Sum-rule bounds on the π polarizability of 1H-1,2,4-triazole

1H-1,2,4-Triazole, C₂H₃N₃, is the planar ring NH–N–CH–N–CH, numbered 1 to 5 in that order. The ring atoms lie on a circle in the yz plane, with z pointing from its centre to N1 and numbers increasing from +z towards +y, and outside bonds are radial. It has N1–N2 = 1.33, N2–C3 = 1.32, C3–N4 = 1.36, N4–C5 = 1.31, C5–N1 = 1.37, N–H = 1.01 and C–H = 1.09 Å. Ĥ is the Coulomb Hamiltonian of 6 π electrons (30 more are frozen) in 5 orbitals: π₁² π₂² π₃² of Hartree–Fock (RHF) in cc-pVDZ, and the 2 virtual π combinations closest to the STO-3G space. Its rounded integrals define a finite-basis problem, not the continuum one. Energies are in Eh, with totals counted from E(RHF) = −240.814 Eh. The Fock levels are π₁ −0.632 (39% on N1), π₂ −0.413 (46% on N4), π₃ −0.366 (37% on N2), π₄ 0.245 (34% on C5) and π₅ 0.326 (37% on C3). Percentages are uncertified weights of orbitals on atoms and, below, of vectors in excitations i → a of the RHF determinant (only the largest are listed).

ψ is the lowest of 50 ¹A′ states (in Cs). An excited state n, at ω above it, has strength s = |⟨n|Z|ψ⟩|², where Z sums the electrons' coordinates. Bound α_zz = 2Σs/ω, and likewise α_yy, in atomic units, from the sums m_k = Σsωᵏ, which are expectation values in ψ, and a sharp floor under ω. Bounds are rounded outwards. Widths are taken from the printed bounds; other table entries, intermediate steps and diagnostics use unrounded values.

Z takes ψ into 49 excited ¹A′ states, as 44% π₂ → π₄, 33% π₃ → π₅ and 9.2% π₃ → π₄. The lowest (42% π₂ → π₄) has ω ≥ Δ = 0.324. Both ψ and Δ come from an untimed diagonalization, and are then verified. The sums are m₀ = 3.31708, m₁ = 1.60719, m₂ = 0.805018 and m₃ = 0.422665. Putting every ω at Δ gives Unsöld's α_zz ≤ 2m₀/Δ = 6.6342/0.324 ≈ 20.5. The mean is a₁ = m₁/m₀ = 0.48452, so by convexity α_zz ≥ 6.6342/0.48452 ≈ 13.69. With the variance b₁² = m₂/m₀ − a₁² ≈ 0.00793, the worst case is a 2×2 matrix with elements a₁, b₁ and a* that has one level at Δ. That needs a* = 0.324 + 0.00793/(0.48452 − 0.324) ≈ 0.3734, so α_zz ≤ 6.6342/(0.48452 − 0.00793/0.3734) ≈ 14.32. From m₃ the true element is a₂ ≈ 0.7556, and 6.6342/(0.48452 − 0.00793/0.7556) ≈ 13.995 is a lower bound again. In general the sums through m_2k fix k Lanczos steps, and α_zz = 2m₀/(a₁ − b₁²/(a₂ − b₂²/…)). As the derivatives of 1/ω alternate in sign, this is too low when cut off after a_k (Gauss), and too high when closed by the a* that puts a pole at Δ (Radau):
k | a_k | b_k | a* | α_zz ≥ | ≤ | width/middle
1 | 0.4845 | 0.08905 | 0.3734 | 13.69 | 14.32 | 4.5%
2 | 0.7556 | 0.2676 | 0.5114 | 13.995 | 14.067 | 0.51%
3 | 0.9369 | 0.4029 | 0.7054 | 14.030 | 14.044 | 0.10%
4 | 1.187 | 0.4900 | 0.8226 | 14.0371 | 14.0400 | 0.021%

The 4 steps take 0.6 ms. At k = 2, Gauss puts the rounded strengths 3.045 at 0.458 and 0.272 at 0.782, and Radau 0.305 at 0.324, 2.923 at 0.487 and 0.089 at 0.940. The uncertified spectrum's main lines are 2.13 at 0.448 (32% π₂ → π₄), 0.297 at 0.487 (62% π₂ → π₅) and 0.565 at 0.553 (51% π₁ → π₄). Radau's pole at Δ gives 13% of its bound, and the real level 4.7% of α_zz. The upper side has 38% of the unrounded slack. The oscillator strengths sum to 2m₁ = 3.21, against 6 active electrons.

Y takes ψ into 49 excited ¹A′ states, as 48% π₃ → π₄, 28% π₂ → π₅ and 9.3% π₂ → π₄. The lowest (42% π₂ → π₄) has ω ≥ Δ = 0.324. Here m₀ = 2.609, so α_yy ≤ 5.218/0.324 ≈ 16.2, and then:
k | a_k | b_k | a* | α_yy ≥ | ≤ | width/middle
1 | 0.4749 | 0.08146 | 0.3680 | 10.98 | 11.43 | 4.0%
2 | 0.8812 | 0.3286 | 0.5344 | 11.166 | 11.221 | 0.49%
3 | 0.9594 | 0.4145 | 0.7282 | 11.192 | 11.204 | 0.11%

By each table's last row, the difference α_zz − α_yy lies in [2.8331, 2.8480], and its sign is settled at k = 1. At a frequency ν < 0.324, 2/ω becomes 1/(ω − ν) + 1/(ω + ν). At k = 4, the ν² coefficient of α_zz lies in [66.50, 66.84], and α_zz(ν) in:
ν | k = 1 | k = 2 | k = 4
0.097 | [14.26, 15.12] | [14.63, 14.75] | [14.6939, 14.7011]
0.19 | [16.1, 18.3] | [16.80, 17.21] | [16.976, 17.024]
0.29 | [21.3, 37.8] | [23.0, 28.3] | [23.9, 25.5]